Free energy of the spin-½ transverse-field Ising antiferromagnet on the quartz net at T = 3

The infinite quartz net has sites A, B and C in each cell (x,y,z). The bonds are A–B, A–B(−1,0,0), A–C(−1,0,−1), A–C(0,−1,−1), B–C, B–C(0,−1,0) and their translates, where a bare letter means cell 0. Each site has Pauli matrices X, Y, Z, and H is the sum of XᵢXⱼ over bonds and −3 Zᵢ over sites. Bound f = −T ln tr e^(−H/T) per site.

Bounds are rounded outwards (lower ones down, upper ones up). Gaps and their scale Δ come from the printed numbers, and Δ is rounded up.

Cover the lattice with copies of a tile of N sites. The product of their Gibbs states gives Nf ≤ −T ln tr e^(−H_tile/T) + ⟨cut bonds⟩ (Gibbs–Bogoliubov). For a lower bound, put bonds related by H's symmetries in one class, and divide each coupling in the tile by the share of its class that the tiles keep. H is then the mean of that tiling's symmetric images, and as f is concave in H, Nf is at least the scaled tile's free energy.

The tile 1 = A, 2 = B, 3 = C has these levels.
even number of ↓: on ↑↑↑, ↑↓↓, ↓↑↓, ↓↓↑, [−9, 1, 0, 1; 1, 3, 1, 0; 0, 1, 3, 1; 1, 0, 1, 3] gives −9.167, 1.676, 3, 4.490
odd number of ↓: on ↑↑↓, ↑↓↑, ↓↑↑, ↓↓↓, [−3, 1, 0, 1; 1, −3, 1, 0; 0, 1, −3, 1; 1, 0, 1, 9] gives −4.490, −3, −1.676, 9.167
With them unrounded, the trace is e^(3.056) + e^(1.50) + e^(1) + e^(0.56) + e^(−0.56) + … ≈ 31.3775, and the cut bonds average zero, so f ≤ −3.4460. Scaling 1–2, 2–3 by 3 makes the trace e^(3.4940) + e^(2.604) + e^(1) + e^(0.11) + e^(−0.11) + … ≈ 51.63, so f ≥ −3.9442.

These are the bounds from the most compact tiles found, with times that leave out that search.
N | bonds kept | f ≥ | f ≤ | time
3 | 2 of 6 | −3.9442 | −3.4460 | 0.01 s
6 | 6 of 12 | −3.7769 | −3.4791 | 0.01 s
9 | 10 of 18 | −3.7397 | −3.4903 | 0.09 s

Now order the sites by z, then y, then x, then letter. Give each a shield, a few earlier sites, and let h be its bonds to earlier sites plus its field. By strong subadditivity, f is at least the mean over sites of ⟨h⟩ − T[S(site and shield) − S(shield)]. Each term alone is at least −T ln λmax(R), where R is e^(−h/T) traced over the site.
A has the earlier neighbours B(−1,0,0), C(−1,0,−1), C(0,−1,−1), and R has eigenvalues 3.218 (×6), 4.356 (×2). Its shield then grows by C(0,−1,0).
B has the earlier neighbours A, C(0,−1,0), and R has eigenvalues 3.086 (×2), 3.627 (×2). Its shield then grows by C(0,0,−1), C(1,−1,−1).
C has the earlier neighbour B, and R = 3.218. Its shield then grows by C(1,−1,0), C(0,1,−1), C(−1,1,−1).
So −ln(4.356 × 3.627 × 3.218) gives f ≥ −3.93. The Markov entropy decomposition instead minimizes that mean over density matrices that agree wherever their images under H's symmetries overlap, with shields grown to k sites. Its gap to the best tiling's f ≤ −3.4903 is given relative to Δ = 1.55, the most that the best lower bound lets f lie below −T ln 2.
k | unknown averages | f ≥ | gap/Δ | time
1 | 56 | −3.7206 | 15% | 0.2 s
2 | 66 | −3.6825 | 12% | 0.1 s
3 | 159 | −3.6482 | 10% | 0.2 s
4 | 689 | −3.6268 | 8.8% | 2 s

These are some uncertified averages in the density matrices that attain those bounds, with a dash where none of them holds the sites.
average | k = 1 | k = 2 | k = 4
⟨XX⟩ on A, B | −0.357 | −0.329 | −0.285
⟨Z⟩ on A | 0.647 | 0.660 | 0.677
⟨XX⟩ on B(−1,0,0), C(−1,0,−1) | 0.620 | 0.605 | 0.241
⟨XX⟩ on B(−1,0,0), C(0,−1,−1) | 0.606 | 0.359 | 0.257
⟨XX⟩ on C(−1,0,−1), C(0,−1,−1) | 0.606 | 0.291 | 0.233
⟨XX⟩ on B, C(1,−1,0) | – | −0.601 | −0.551

With translations as the only lattice symmetry, k = 3 gives −3.6790. For comparison, the high-temperature series −T ln 2 − (11/2)T⁻¹ + (155/12)T⁻³ is no bound. It is set beside the bounds on f here.
T | k = 3 ≥ | tiles ≤ | series
12 | −8.791 | −8.733 | −8.769
6 | −5.067 | −4.958 | −5.016
3 | −3.649 | −3.490 | −3.434
3/2 | −3.300 | −3.131 | −0.879
3/4 | −3.273 | −3.094 | 22.764